Contact wells on a line

(a) A particle on the line has H = −d²/dx² − Σgᵢδ(x − xᵢ) (ħ²/2m = 1), with g = (2, 1/2) at the points 0, 1. Enclose the lowest energy E₀.
(b) As in (a), with g = (2, 3/2).

Bounds are rounded outwards (lower ones down, upper ones up). Gaps and percentages come from the rounded numbers as printed.

(a) At fixed values v on the wells, the least ∫(ψ′² + κ²ψ²) is κv·Mv. A stretch of length L adds coth κL to M's diagonal at both ends and −1/sinh κL between them, and a half-line adds 1. So E₀ ≥ −κ² exactly when κM − diag g ≥ 0, and as no off-diagonal entry is positive it is enough that κ(Mv)ᵢ ≥ gᵢvᵢ for one positive v. Rational e^κ makes M rational.

κ = ln 4 gives (coth, 1/sinh) = (17/15, 8/15) for L = 1. With v = (1, 1),
  (8/5) ln 4 ≥ 2, as (Mv)₁ = 32/15 − 8/15 = 8/5
  (8/5) ln 4 ≥ 1/2, as (Mv)₂ = −8/15 + 32/15 = 8/5
so E₀ ≥ −ln²4 > −1.922.

κ = ln 3 gives (coth, 1/sinh) = (5/4, 3/4) for L = 1. With v = (2, 1),
  (15/4) ln 3 ≥ 4, as (Mv)₁ = 9/2 − 3/4 = 15/4
  (3/4) ln 3 ≥ 1/2, as (Mv)₂ = −3/2 + 9/4 = 3/4
so E₀ ≥ −ln²3 > −1.207.

κ = ln(11/4) gives (coth, 1/sinh) = (137/105, 88/105) for L = 1. Then v = (2, 1) has Mv = (132/35, 22/35), and κv·Mv = (264/35 + 22/35) ln(11/4) < 8 + 1/2 = Σgv². So E₀ ≤ −ln²(11/4) < −1.023.

So −1.207 ≤ E₀ ≤ −1.023, a gap of 17% of |E₀|. Numerically (uncertified) E₀ ≈ −1.0807. On the same scale the lower bounds −1.922 and −1.207 miss it by 78% and 12%, and the upper by 5.3%.

(b) κ = ln 4 gives (coth, 1/sinh) = (17/15, 8/15) for L = 1. With v = (1, 1),
  (8/5) ln 4 ≥ 2, as (Mv)₁ = 32/15 − 8/15 = 8/5
  (8/5) ln 4 ≥ 3/2, as (Mv)₂ = −8/15 + 32/15 = 8/5
so E₀ ≥ −ln²4 > −1.922.

κ = ln(10/3) gives (coth, 1/sinh) = (109/91, 60/91) for L = 1. With v = (4, 3),
  (620/91) ln(10/3) ≥ 8, as (Mv)₁ = 800/91 − 180/91 = 620/91
  (360/91) ln(10/3) ≥ 9/2, as (Mv)₂ = −240/91 + 600/91 = 360/91
so E₀ ≥ −ln²(10/3) > −1.450.

κ = ln 3 gives (coth, 1/sinh) = (5/4, 3/4) for L = 1. Then v = (1, 1) has Mv = (3/2, 3/2), and κv·Mv = (3/2 + 3/2) ln 3 < 2 + 3/2 = Σgv². So E₀ ≤ −ln²3 < −1.206.

So −1.450 ≤ E₀ ≤ −1.206, a gap of 18% of |E₀|. Numerically (uncertified) E₀ ≈ −1.3716. On the same scale the lower bounds −1.922 and −1.450 miss it by 40% and 5.7%, and the upper by 12%.